A sum of squares for the XY model in a field on an infinite chain with third-neighbour bonds

Each site has a spin ½ with Pauli matrices X, Y, Z, and a string is a product of these. H is the sum of h over all shifts of the site numbers. Enclose the ground-state energy per site, e₀, for
  (a) h = −X₁X₂ − X₁X₄ − 2Y₁Y₂ − Y₁Y₄ − 2X₁
  (b) h = −2X₁X₂ − X₁X₄ − Y₁Y₂ − 2Y₁Y₄ − 5X₁

Bounds are rounded outwards (lower ones down, upper ones up). Unless stated otherwise, percentages come from the rounded numbers as printed.

(a) Giving each term its own lowest eigenvalue, e₀ ≥ −7. The aim is to write the energy as a constant plus squares A†A, whose means cannot be negative. H is unchanged by shifts. Average the ground state over them, and write ≃ between operators that then have equal means. In A†A, two strings with real coefficients leave a cross term only if they commute, and a relative factor i reverses that. Take
  A₁ = 8 − 2Y₁Y₂ − 3X₂X₅ − 2Y₂Y₃ − 4X₂
    A₁² = 97 − 32Y₁Y₂ − 48X₂X₅ − 32Y₂Y₃ − 64X₂ + 8Y₁Y₃ + 24X₅ ≃ 97 − 64Y₁Y₂ − 48X₁X₄ − 40X₁ + 8Y₁Y₃
  A₂ = 2Y₁ + Y₂ − 6Y₄ + 2Y₃ − 3iZ₄ − 2iZ₄X₅
    A₂†A₂ = 58 + 4Y₁Y₂ − 24Y₁Y₄ + 8Y₁Y₃ − 12Y₂Y₄ + 4Y₂Y₃ − 24Y₃Y₄ − 36X₄ − 24X₄X₅ + 12X₅ ≃ 58 − 16Y₁Y₂ − 24Y₁Y₄ − 4Y₁Y₃ − 24X₁ − 24X₁X₂
Let W = A₁² + 2A₂†A₂, and compare it with the energy term by term:
operator | coefficient in W | in 48h
X₁X₂ | 2·(−24) = −48 | −48
X₁X₄ | −48 | −48
Y₁Y₂ | −64 + 2·(−16) = −96 | −96
Y₁Y₄ | 2·(−24) = −48 | −48
X₁ | −40 + 2·(−24) = −88 | −96
Y₁Y₃ | 8 + 2·(−4) = 0 | 0
1 | 97 + 2·58 = 213 | 0
So 48h ≃ W − 213 − 8X₁. As ⟨W⟩ ≥ 0 and no string's mean exceeds 1 in size, e₀ ≥ (−213 − 8)/48 = −221/48 ≥ −4.6042.

For an upper bound, start from the state with X₁ = X₂ = 1, repeated every two sites. With c = cos θ and s = sin θ, U = exp(iθG/2) has U†PU = cP + i·sPG if P anticommutes with G. Apply U, with all its repeats, in turn for
  G = Y₂Z₃, c₁ = 40/41, s₁ = −9/41
  G = Y₁Z₂, c₂ = 40/41, s₂ = −9/41
Only products of the fixed strings have nonzero means in the starting state, so ⟨X₁X₂⟩ = c₁² = 1600/1681, ⟨X₁X₄⟩ = ⟨X₂X₅⟩ = c₁²c₂² = 2560000/2825761, ⟨Y₁Y₂⟩ = −c₁s₂ = 360/1681, ⟨Y₁Y₄⟩ = ⟨Y₂Y₅⟩ = 0, ⟨X₁⟩ = ⟨X₂⟩ = c₁c₂ = 1600/1681, ⟨X₂X₃⟩ = c₂² = 1600/1681, ⟨Y₂Y₃⟩ = −s₁c₂ = 360/1681. The terms of h and of its shift by 1 give e₀ ≤ [−1600/1681 − 2560000/2825761 − 2·(360/1681) − 2·(1600/1681) − 1600/1681 − 2560000/2825761 − 2·(360/1681) − 2·(1600/1681)]/2 ≤ −4.1897.

Hence −4.6042 ≤ e₀ ≤ −4.1897, a gap of 9.9% of the trial energy's depth below the spectrum's mean (at 0). A ring of 12 sites gives −4.303 (uncertified). Of the unrounded lower bound's slack in that ring, in shares rounded to add up, the squares in turn hold 24%, 71%, and the leftover terms 5%.

(b) Term by term, e₀ ≥ −11. Average as before. Take
  A₁ = 2 − 8Y₁Y₄ − 6iY₁Z₄ − 2iY₁Z₄X₅ + Y₁Y₃
    A₁†A₁ = 109 − 32Y₁Y₄ + 4Y₁Y₃ − 96X₄ − 32X₄X₅ − 16Y₃Y₄ + 24X₅ ≃ 109 − 32Y₁Y₄ + 4Y₁Y₃ − 72X₁ − 32X₁X₂ − 16Y₁Y₂
  A₂ = 2 − 2X₁ − Y₁Y₃
    A₂² = 9 − 8X₁ − 4Y₁Y₃
Let W = A₁†A₁ + A₂²:
operator | in W | in 16h
X₁X₂ | −32 | −32
X₁X₄ | 0 | −16
Y₁Y₂ | −16 | −16
Y₁Y₄ | −32 | −32
X₁ | −72 − 8 = −80 | −80
Y₁Y₃ | 4 − 4 = 0 | 0
1 | 109 + 9 = 118 | 0
So 16h ≃ W − 118 − 16X₁X₄. Thus e₀ ≥ (−118 − 16)/16 = −67/8 = −8.375.

For an upper bound, take the state (unnormalized, with Z = 1 on ↑), repeated every two sites:
  6|↑↑⟩ + 7|↑↓⟩ + 7|↓↑⟩ + 6|↓↓⟩ on sites 2 and 5, with ⟨X₂⟩ = ⟨X₅⟩ = 84/85, ⟨Y₂⟩ = ⟨Y₅⟩ = 0, ⟨X₂X₅⟩ = 1, ⟨Y₂Y₅⟩ = 13/85
A term's mean is the product of its parts' means in the blocks. The terms of h and of its shift by 1 give e₀ ≤ [−2·(84/85)·(84/85) − (84/85)·(84/85) − 5·(84/85) − 2·(84/85)·(84/85) − 1 − 2·(13/85) − 5·(84/85)]/2 ≤ −8.0356.

Hence −8.375 ≤ e₀ ≤ −8.0356, a gap of 4.2% of the trial energy's depth below the spectrum's mean (at 0). A ring of 12 sites gives −8.133. The squares hold 66%, 26%, and the leftover terms 8%.